Band gap of a local-pseudopotential model of virtual-crystal InAs0.8Sb0.2 in the zincblende structure

The lattice is face-centred cubic (F4̄3m), with a = 6.13 Å. In conventional axes, a primitive cell has In at (0, 0, 0), and As0.8Sb0.2 at (1/4, 1/4, 1/4). Reciprocal vectors G = (h, j, l) have integer entries that are all even or all odd, and a position τ has phase G·τ = 2π(hτ₁ + jτ₂ + lτ₃).

In eV, an electron has H = 4 |k + G|² + V, where |G|² = h² + j² + l², with no spin–orbit coupling and no cutoff on G. V(G) is the mean of w exp(−iG·τ) over the two atoms' positions τ. The model's form factors w vanish except at these G and their images under symmetry:

G | G² | w of In | w of As0.8Sb0.2
(1, 1, 1) | 3 | −1.91 | −3.98
(2, 0, 0) | 4 | −1.48 | −2.85
(2, 2, 0) | 8 | 0.46 | −0.47
(3, 1, 1) | 11 | 1.01 | 0.3

The lowest four bands Eₙ(k) are filled. Bound the gap Δ = min E₅(k) − max E₄(k) over the whole zone.

Bounds on V, |k| and the bands are rounded outwards (lower ones down, upper ones up), and scaled squared distances up. Unless stated otherwise, percentages and bounds on Δ come from the printed numbers.

Each species' structure factor gives the Fourier coefficients:

G | count | Σ exp(−iG·τ), In | Σ exp(−iG·τ), As0.8Sb0.2 | V(G)
(1, 1, 1) | 8 | 1 | i | −0.955 − 1.99i
(2, 0, 0) | 6 | 1 | −1 | 0.685
(2, 2, 0) | 12 | 1 | 1 | −0.005
(3, 1, 1) | 24 | 1 | −i | 0.505 − 0.15i

With their counts, the sizes add up to about 34.5, and subdividing the cell proves V ≥ −16.5. Symmetry and time reversal leave 1/48 of the zone, a polyhedron with corners Γ = (0, 0, 0), L = (1/2, 1/2, 1/2), X = (1, 0, 0), U = (1, 1/4, 1/4), K = (3/4, 3/4, 0) and W = (1, 1/2, 0). There |k| ≤ 1.119, so beyond a cutoff H ≥ d(G) = 4(|G| − 1.119)² − 16.5. Once every d exceeds 13, the Ritz matrix minus Σ V|G⟩⟨G|V/(d − 13) over omitted waves (Schur) is a lower matrix, whose levels below 13 eV are lower bounds. Where a coarse search puts the edges, the two matrices give:

waves | next G² | least d | E₄ at Γ | E₅ at Γ
27 | 11 | 3 | ≤ 7.38, no lower bound | ≤ 7.87, no lower bound
59 | 16 | 17 | [6.46, 6.90] | [6.83, 7.38]
137 | 27 | 50 | [6.824, 6.837] | [7.3203, 7.3277]
283 | 43 | 102 | [6.83167, 6.83179] | [7.324767, 7.324862]

With 283 waves, the main points of the zone have these levels.

k | levels for V = 0 | lower bands, roughly | E₄ | E₅
Γ | 0, 12.00 (×8) | −4.1, 6.8, 6.8 | [6.83, 6.84] | [7.32, 7.33]
L | 3.00 (×2), 11.00 (×6) | −3.2, 2.2, 6.2 | [6.16, 6.17] | [8.38, 8.39]
X | 4.00 (×2), 8.00 (×4) | −2.9, 2.1, 5.2 | [5.15, 5.16] | [8.90, 8.91]
W | 5.00 (×4), 13.00 (×4) | −2.8, 2.3, 4.5 | [4.76, 4.77] | [11.53, 11.54]
U | 4.50 (×3), 8.50 (×2) | −2.9, 2.3, 4.3 | [5.44, 5.45] | [9.42, 9.43]

In between, H(k) − 4|k|² is affine in k. So on a tetrahedron, the top Ritz value in the centre's four valence states is convex, and its corner values bound E₄ from above. For E₅, add to the lower matrix a large multiple of the projector on the centre's four lowest states. That has rank four, so the least eigenvalue μ is still at most E₅. For any point c, μ − 4|k − c|² is concave in k, so its least value at the corners bounds the whole cell. With rounded entries, twelve tetrahedra give E₅ ≥ 7.07:

corners (worst 6 cells) | μ there | c | 4 × squared distance to c | least difference
Γ, (1/2, 0, 0), (1/2, 1/8, 1/8), (1/2, 1/4, 0) | 7.07, 9.45, 9.70, 10.02 | Γ | 0, 1.00, 1.13, 1.25 | 7.07
Γ, (1/4, 1/4, 1/4), (1/2, 1/8, 1/8), (1/2, 1/4, 0) | 7.09, 8.33, 9.69, 10.07 | Γ | 0, 0.75, 1.13, 1.25 | 7.09
Γ, (1/4, 1/4, 1/4), (3/8, 3/8, 0), (1/2, 1/4, 0) | 7.09, 8.39, 9.75, 10.11 | Γ | 0, 0.75, 1.13, 1.25 | 7.09
(1/2, 1/4, 0), L, K, W | 10.01, 7.62, 9.07, 11.07 | (0.5, 0.5, 0.49) | 1.22, 0.01, 1.47, 1.97 | 7.60
(1/2, 1/4, 0), L, U, W | 10.10, 7.62, 9.01, 11.06 | (0.52, 0.49, 0.49) | 1.20, 0.01, 1.39, 1.89 | 7.61
(1/2, 1/8, 1/8), L, U, (1/2, 1/4, 0) | 9.69, 7.71, 9.09, 10.01 | (0.52, 0.49, 0.49) | 1.07, 0.01, 1.39, 1.20 | 7.70

Conversely, E₄ ≥ 6.83167 at Γ and E₅ ≤ 7.324862 there too, so Δ ≤ 0.493192. The slack is the distance to that, as a share of its size. Now bisect the worst cell repeatedly, each half keeping its parent's bound if that is better. Here the corner values and distances aren't rounded.

tetrahedra | max E₄ ≤ | min E₅ ≥ | Δ ≥ | slack | time
3 + 3 | 10.00 | 6.57 | −3.43 | 795% | 0.5 s
12 + 12 | 7.94 | 7.07 | −0.87 | 276% | 2.5 s
50 + 50 | 6.99 | 7.28 | 0.29 | 41% | 11 s
200 + 200 | 6.8393 | 7.3247 | 0.4854 | 1.6% | 40 s
600 + 200 | 6.83216 | 7.32476 | 0.49260 | 0.12% | 54 s

So 0.49260 ≤ Δ ≤ 0.493192 eV in this model. Before rounding, the cutoff's uncertainty in the two levels behind the upper bound makes up 35% of this interval. Discarding the cells whose bounds rule them out puts the maximum within 0.12 of Γ and the minimum within 0.0022 of Γ, up to symmetry. The direct gap at Γ is at most 7.324862 − 6.83167 = 0.493192, and so within 0.000592 of Δ.

Measured from E₄ at Γ, band 5 at three of these points depends on the form factors as follows.

w set to 0 at | Γ | L | X
no shell | [0.48, 0.50] | [1.54, 1.56] | [2.06, 2.08]
G² = 3 | [0.00, 0.01] | [−0.85, −0.84] | [−3.37, −3.36]
G² = 4 | [0.24, 0.25] | [0.67, 0.68] | [1.01, 1.02]
G² = 8 | [0.50, 0.51] | [1.56, 1.57] | [2.07, 2.08]
G² = 11 | [0.00, 0.01] | [0.28, 0.29] | [1.28, 1.29]